Is there a gap in a qubit chain with the moves 001 ↔ 110 and 010 ↔ 011?

Each site of an infinite chain has the states |0⟩, |1⟩, and H = Σhᵢ, where hᵢ acts on 3 consecutive sites as P₁ + P₂ + 2P₃, with orthogonal projectors on
P₁: 2|001⟩ − |110⟩
P₂: |010⟩ − |011⟩
P₃: the span of |100⟩, |101⟩, |111⟩
Bound Δ, the infimum of the positive spectrum over all finite defects and domain walls between zero-energy states.

All bounds are rounded outwards (lower ones down, upper ones up). The percentage width comes from the printed bounds, as does the percentage after “at least”, which is rounded down.

Up to period 3, the repeating pattern on which no term acts is 0.

Upper bounds. H maps a finite defect in such patterns only to other shapes and positions of it, and any positive level among these is at least Δ (z is the Bloch phase per step, tried at ±1). A search of hundreds of defects for low levels gave this example:
- …000 1 000… reaches more than 1000 shapes. Keeping 3, 10, 40, 200, 1000 of them, always adding the narrowest neighbour (widths up to 4, 5, 7, 9, 11), and minimizing ⟨H²⟩/⟨H⟩, which ignores zero modes, gives Δ ≤ 2.4756, 2.47362, 2.47298, 2.47298, 2.47298, the last at z = 1.

On 4 sites, h₁+h₂ splits the strings on which it acts into connected classes:
0001 0100 0110: [[8,0,−4], [0,25,−5], [−4,−5,7]]/10, characteristic polynomial 10x³ − 40x² + 39x − 8, eigenvalues 0.280, 1.08, 2.64
0010 0011 1100 1101: [[13,−5,−4,0], [−5,13,0,−4], [−4,0,22,0], [0,−4,0,22]]/10, characteristic polynomial (5x² − 15x + 8)(5x² − 20x + 19), eigenvalues (15 − √65)/10, (10 − √5)/5, (15 + √65)/10, (10 + √5)/5
0101 0111 (and 2 more with this spectrum): [[5,−1], [−1,5]]/2, eigenvalues 2, 3
1000: 2
1111: 4

On 5 sites, h₁+h₂+h₃ has these classes:
the 10 strings connected to 00001: eigenvalues 0.584, 1.44, 2.08, 2.19, …
the 10 strings connected to 00010: eigenvalues 0.714, 1.61, 2.10, 2.17, …
10000: 2
10001 10100 10110: [[28,0,−4], [0,45,−5], [−4,−5,27]]/10, characteristic polynomial 10x³ − 100x² + 319x − 326, eigenvalues 2.28, 3.08, 4.64
10010 10011 11100 11101: [[33,−5,−4,0], [−5,33,0,−4], [−4,0,42,0], [0,−4,0,42]]/10, characteristic polynomial (5x² − 35x + 58)(5x² − 40x + 79), eigenvalues (35 − √65)/10, (20 − √5)/5, (35 + √65)/10, (20 + √5)/5
10101 10111: [[9,−1], [−1,9]]/2, eigenvalues 4, 5
11111: 6

A short certificate, checked exactly, is M = 1.25{h₁,h₂} − 0.25{h₂,h₃} + {h₁,h₃} + ΣᵢΣ_P aᵢ(P) g(P) Pᵢ ≥ 0, where h = Σg(P) P:
projector | g | a₁, a₂, a₃ | g − Σa
P₁ | 1 | −0.75, 0.1, 0.36 | 1.29
P₂ | 1 | −4.6, 2.8, 1.51 | 1.29
P₃ | 2 | 0.01, 0.4, 0.3 | 1.29
The anticommutators have total weight 1 at each distance up to 2, as in H², and farther terms commute and have products ≥ 0. So the translates of M add up to at most H² − 1.29H, and Δ ≥ 1.29.

Lower bounds. Let εₘ be the least nonzero level of m consecutive terms with open ends. Terms more than 2 apart commute, so their products are ≥ 0, and ‖h‖ ≤ 2. Squaring the block and adding its translates, as Knabe did, then gives Δ ≥ (mεₘ − 2² × 2)/(m − 2), which no length below makes positive. More flexibly, a semidefinite program makes Σᵢⱼhᵢhⱼ/(m − |i − j|) − γΣhᵢ/m + Y⊗1 − 1⊗Y ≥ 0 on the block, where Y acts on the excited states of m − 1 terms, within each class of strings that they connect. Over all translates Y cancels and only distant products are missing, so H² ≥ γH and Δ ≥ γ.
m | largest matrix | εₘ ≥ | in the class of | unknowns in Y | γ | seconds
3 | 10 | 0.5838 | 00001 | 27 | 1.82 | 0.07
4 | 21 | 0.5871 | 000001 | 131 | 2.453 | 0.09
5 | 42 | 0.5909 | 0000001 | 553 | 2.462 | 0.4
6 | 85 | 0.5909 | 00000001 | 2249 | 2.47267 | 3
7 | 170 | 0.5909 | 000000001 | – | not run | 0.06
8 | 341 | 0.5909 | 0000000001 | – | not run | 0.2

What mattered at m = 5. Each version of that inequality is limited by a worst block state (uncertified), whose products at distance 0, 1, … add up to about the best γ, in units of its energy. With Y = 0 it has <1, <1, 26, 13, 61% of its energy on successive terms, whereas Y forces equal shares.
version | % of its energy in the leading parts of h | products by distance | γ
Y = 0 | P₁: 85, P₂: 12, P₃: 3 | 1.029, −0.180, −0.501, 0.026, 0.007 | 0.380
no products beyond distance 2 | P₃: 79, P₁: 20, P₂: 1 | 1.796, −0.204, 0.234 | 1.82
full | P₃: 82, P₁: 18, the rest: <1 | 1.817, −0.176, 0.290, 0.526, 0.008 | 2.462

So 2.47267 ≤ Δ ≤ 2.47298, a width of 0.013% of the upper bound. The level ε₈ ≤ 0.5910, with ≈0, ≈0, ≈0, 1, <1, 26, 13, 60% of its energy on successive terms, lies at least 76% below Δ: the ends put it inside the bulk gap.